Weighted Anderson clusters for the spin-(½, 1, 1, ½) Heisenberg orthogonal-dimer chain

Each cell n ∈ ℤ has spins aₙ, bₙ, cₙ and dₙ of lengths ½, 1, 1 and ½ (ħ = 1), and

H = Σₙ [aₙ·bₙ + aₙ·cₙ + bₙ·dₙ + cₙ·dₙ + bₙ·cₙ + dₙ·aₙ₊₁].

Bound the ground-state energy per cell, e, by sharing each coupling among its copies in a finite cluster, equally and then optimally.

Gaps come from the printed, rounded bounds.

If the translates of K add up to H, then e is at least K's lowest level. All bounds are verified and rounded outwards. On the consecutive sites a₁, b₁, c₁, d₁, a₂, b₂ (written a₁…b₂), equal shares give

K = (1/2) (a₁·b₁ + a₂·b₂) + a₁·c₁ + b₁·d₁ + c₁·d₁ + b₁·c₁ + d₁·a₂.

The sectors of K begin at −3.546 for total spin ½ (13 multiplets), −3.183 for 3/2 (17), −2.014 for 5/2 (12), 0.067 for 7/2 (5) and 3.25 for 9/2 (1). So e ≥ −3.546.

The lowest multiplet has ⟨a₁·b₁⟩ = 0.15 and ⟨a₂·b₂⟩ = −0.86. To first order, moving part of a positive coupling to a copy with a higher mean raises the level. Optimizing and rounding gives

K = a₁·b₁ + a₁·c₁ + b₁·d₁ + c₁·d₁ + b₁·c₁ + d₁·a₂.

The sectors of K begin at −3.202 for total spin ½, −3.202 for 3/2, −2.233 for 5/2, −0.017 for 7/2 and 3.25 for 9/2. The lowest is a root of 64λ³ + 400λ² + 748λ + 395. So e ≥ −3.202. These shares leave b₂ out altogether.

Matrix-product states of bond dimension χ give e ≤ −2.746 (χ = 2), −2.885 (χ = 4), −3.0887 (χ = 8), −3.0888 (χ = 16) and −3.0889 (χ = 32 to 48). For 10 of the 22 clusters tried, picked by their results, the table has the lower bound with equal shares, that level's total spin, and the bound with optimized shares. A gap is the distance to −3.0889 as a fraction of |e| ≈ 3.0889.

cluster | spins | states | equal shares | total spin | gap | optimized | gap | time
a₁…a₂ | 5 | 72 | −3.202 | ½ | 3.7% | −3.202 | 3.7% | 0.01 s
d₁…a₃ | 6 | 144 | −3.111 | 1 | 0.72% | −3.111 | 0.72% | 0.01 s
a₁…b₂ | 6 | 216 | −3.546 | ½ | 15% | −3.202 | 3.7% | 0.02 s
c₁…d₂ | 6 | 216 | −3.546 | ½ | 15% | −3.202 | 3.7% | 0.02 s
b₁…c₂ | 6 | 324 | −3.165 | 0 | 2.5% | −3.165 | 2.5% | 0.01 s
a₁…c₂ | 7 | 648 | −3.213 | ½ | 4.0% | −3.111 | 0.72% | 0.02 s
b₁…a₃ | 8 | 1296 | −3.171 | 1 | 2.7% | −3.111 | 0.72% | 0.04 s
a₁…a₃ | 9 | 2592 | −3.147 | ½ | 1.9% | −3.0969 | 0.26% | 0.06 s
b₁…c₃ | 10 | 11664 | −3.0955 | 1 | 0.21% | −3.0934 | 0.15% | 0.3 s
c₁…a₄ | 11 | 15552 | −3.324 | 1 | 7.6% | −3.0957 | 0.22% | 1 s

So −3.0934 ≤ e ≤ −3.0889. The lower bound comes from the row b₁…c₃, whose shares are listed below. The cluster c₁…d₂, which cuts a₁·c₁, b₁·d₁, b₁·c₁ on the left and d₂·a₃ on the right, leaves an optimized gap of 0.1131, which is 5.1 times the 0.0221 of d₁…a₃, which cuts b₁·d₁, c₁·d₁ on the left and a₃·b₃, a₃·c₃ on the right.

On b₁…c₃, the rounded shares below, listed from left to right, prove e ≥ −3.0934. At the optimum, some state of the lowest level gives all copies of a term one mean. The means are uncertified.

term | copies' means at equal shares | new shares | common mean at the optimum | trial state
aₙ·bₙ | −0.47, −0.48 | 0.69, 0.31 | −0.473 | −0.475
aₙ·cₙ | −0.47, −0.48 | 0.69, 0.31 | −0.473 | −0.475
bₙ·dₙ | −0.48, −0.47 | 0.31, 0.69 | −0.473 | −0.475
cₙ·dₙ | −0.48, −0.47 | 0.31, 0.69 | −0.473 | −0.475
bₙ·cₙ | −1.00, −1.00, −1.00 | 0.15, 0.71, 0.14 | −1.000 | −1.000
dₙ·aₙ₊₁ | −0.20, −0.20 | 0.5, 0.5 | −0.200 | −0.191

Periodic rings have the uncertified energies per cell −3.1105 for 2 cells (below [−3.0934, −3.0889]) and −3.0855 for 3 (above).

With coupling J on dₙ·aₙ₊₁, the cluster a₁…b₂ has these rounded best shares. The upper bounds use χ ≤ 16.

J | equal-share bound | shares of aₙ·bₙ | e ≥ | e ≤
0.25 | −3.399 | 1, 0 | −3.0108 | −3.0048
0.5 | −3.426 | 1, 0 | −3.047 | −3.020
1.5 | −3.754 | 1, 0 | −3.448 | −3.212
2 | −4.026 | 1, 0 | −3.747 | −3.49999